Building a superpotential for the isochrone potential in four dimensions, one function at a time

In the continuum in four dimensions, H = −½∇² + V(r) (ħ = 1, unit mass), with V(r) = −100/(1 + √(1 + r²)). Bound the lowest level E with ℓ = 0 and with ℓ = 2 by factorizing H. Errors are relative to the binding energy.

Bounds are rounded outwards (lower ones down, upper ones up). Errors come from the printed numbers, unless stated otherwise; those marked "under" are worst cases, rounded up.

For ℓ = 0 and any φ(r), let A = d/dr − 3/(2r) + φ. On reduced radial functions H = ½A†A + L, where L = V + ½(φ′ + 3φ/r − φ²), so E ≥ inf L (Barta), as A†A ≥ 0. If the solution of Au = 0 has a finite norm and energy, it gives the upper bound ⟨L⟩. Maximizing inf L is a convex problem. Of 27 candidate terms, each step adds the one that does best and can be rounded and proved in interval arithmetic, with near ties going to the shorter formula. A few of the others, picked by rank, are compared with it, using unrounded and uncertified optima. The tables give each step's bounds, L at a few radii, and the time to round and prove the lower bound. Errors are measured from the middle of the node count's interval.

1. Alone, r/(4 + r²) leaves an error of 0.23%. Using r e^(−0.25r²) instead would make it 1.5 times as large, and using r/√(1 + r²) instead would make it 3.3 times as large. With φ = 17.4r/(4 + r²), L = −100/(1 + √(1 + r²)) + 34.8/(4 + r²) − 168.78r²/(4 + r²)² ≥ −41.385, tightest at r ≈ 0.68. Here u = r^(3/2) (4 + r²)^(−8.7).
2. Adding r/√(4 + r²) removes 62% of the error. That gain would be 77% as large with r e^(−r²), under 1% with 1/√r and under 1% with a constant. With φ = 12r/(4 + r²) + 2.68r/√(4 + r²), L = 5.36/√(4 + r²) − 100/(1 + √(1 + r²)) + 24/(4 + r²) − 3.5912r²/(4 + r²) − 33.5r²/(4 + r²)^(3/2) − 84r²/(4 + r²)² ≥ −41.326, tightest at r ≈ 0.84. Here u = r^(3/2) (4 + r²)⁻⁶ exp(−2.68√(4 + r²)).
3. Adding r/√(1 + r²) removes 96% of the error. That gain would be 97% as large with r/(1 + r²), 61% with e^(−0.5r) and 47% with 1/r. With φ = 0.8r/(4 + r²) + 5.85r/√(4 + r²) + 1.2333r/√(1 + r²), φ′ = −0.8(2 + r)(r − 2)/(4 + r²)² + 23.4/(4 + r²)^(3/2) + 1.2333/(1 + r²)^(3/2) and L ≥ −41.2916, tightest at r ≈ 0.51 and 1.1.
4. Adding r e^(−r²) removes 94% of the error. That gain would be 94% as large with r/(1 + r²). With φ = −0.24r/(4 + r²) + 6.76r/√(4 + r²) + 0.86537r/√(1 + r²) + 0.17002r e^(−r²), φ′ = 0.24(2 + r)(r − 2)/(4 + r²)² + 27.04/(4 + r²)^(3/2) + 0.86537/(1 + r²)^(3/2) + 0.17002(1 − 2r²)e^(−r²) and L ≥ −41.290273, tightest at r ≈ 0.47, 0.89 and 1.6.

A validated node count gives −41.2901957 < E < −41.2901956.
step | lower | error | upper | error | L(0.2) | L(0.41) | L(0.66) | L(0.95) | L(1) | time
1 | −41.385 | 0.23% | −41.2812 | 0.022% | −41.310 | −41.343 | −41.384 | −41.268 | −41.213 | 30 ms
2 | −41.326 | 0.087% | −41.2891 | 0.0027% | −41.309 | −41.295 | −41.311 | −41.313 | −41.299 | 60 ms
3 | −41.2916 | 0.0034% | −41.2901925 | 7.6×10⁻⁶% | −41.2866 | −41.2910 | −41.2908 | −41.2911 | −41.2914 | 0.1 s
4 | −41.290273 | 0.00019% | −41.29019568 | under 2×10⁻⁷% | −41.289706 | −41.290247 | −41.290219 | −41.290254 | −41.290219 | 0.3 s

Refitting without one term multiplies the final unrounded error by 4.1 (r/(4 + r²)), 130 (r/√(4 + r²)), 120 (r/√(1 + r²)) and 18 (r e^(−r²)). At step 3 the dual optimum (uncertified), the lowest-energy distribution that these terms can't rule out, puts probabilities 0.68 and 0.32 at r ≈ 0.516 and 1.04. Its ⟨r⟩ ≈ 0.684 and ⟨V⟩ ≈ −45.1 compare with the true 0.680 and −45.1.

For ℓ = 2, L = V + ½(φ′ + 7φ/r − φ²).

1. Alone, r/(4 + r²) leaves an error of 0.72%. Using r e^(−0.5r) instead would make it 1.6 times as large, and using r e^(−0.25r²) instead would make it 1.9 times as large. With φ = 16.5r/(4 + r²), L = −100/(1 + √(1 + r²)) + 66/(4 + r²) − 152.625r²/(4 + r²)² ≥ −34.36, tightest at r ≈ 1.1. Here u = r^(7/2) (4 + r²)^(−8.25).
2. Adding r e^(−0.2r) removes 95% of the error. That gain would be 76% as large with r/√(25 + r²). With φ = 6.6r/(4 + r²) + 2.448r e^(−0.2r), L = 9.792e^(−0.2r) − 0.2448r e^(−0.2r) − 100/(1 + √(1 + r²)) − 2.996352r²e^(−0.4r) + 26.4/(4 + r²) − 16.1568r²e^(−0.2r)/(4 + r²) − 28.38r²/(4 + r²)² ≥ −34.125, tightest at r ≈ 0.60 and 1.3. Here u = r^(7/2) (4 + r²)^(−3.3) exp(61.2e^(−0.2r) + 12.24r e^(−0.2r)).
3. Adding r e^(−0.25r²) removes 91% of the error. That gain would be 55% as large with r/√(4 + r²). With φ = 12r/(4 + r²) + 2.001r e^(−0.2r) − 0.91423r e^(−0.25r²), φ′ = −12(2 + r)(r − 2)/(4 + r²)² + 0.4002(5 − r)e^(−0.2r) + 0.457115(r² − 2)e^(−0.25r²) and L ≥ −34.11454, tightest at r ≈ 0.80, 1.3 and 1.8.

A validated node count gives −34.1135602 < E < −34.1135601.
step | lower | error | upper | error | L(0.4) | L(0.78) | L(1.1) | L(1.4) | L(2) | time
1 | −34.36 | 0.72% | −34.078 | 0.10% | −33.69 | −34.14 | −34.35 | −34.11 | −32.19 | 20 ms
2 | −34.125 | 0.034% | −34.11345 | 0.00032% | −34.095 | −34.117 | −34.118 | −34.124 | −33.940 | 70 ms
3 | −34.11454 | 0.0029% | −34.1135590 | 3.4×10⁻⁶% | −34.0696 | −34.11451 | −34.11423 | −34.11444 | −34.11359 | 0.1 s

At step 3 the dual optimum (uncertified), the lowest-energy distribution that these terms can't rule out, puts probabilities 0.47, 0.48 and 0.05 at r ≈ 0.810, 1.29 and 1.86. Its ⟨r⟩ ≈ 1.09 and ⟨V⟩ ≈ −40.4 compare with the true 1.10 and −40.4.

These factorizations alone put the excitation energy between 7.1756 and 7.1768.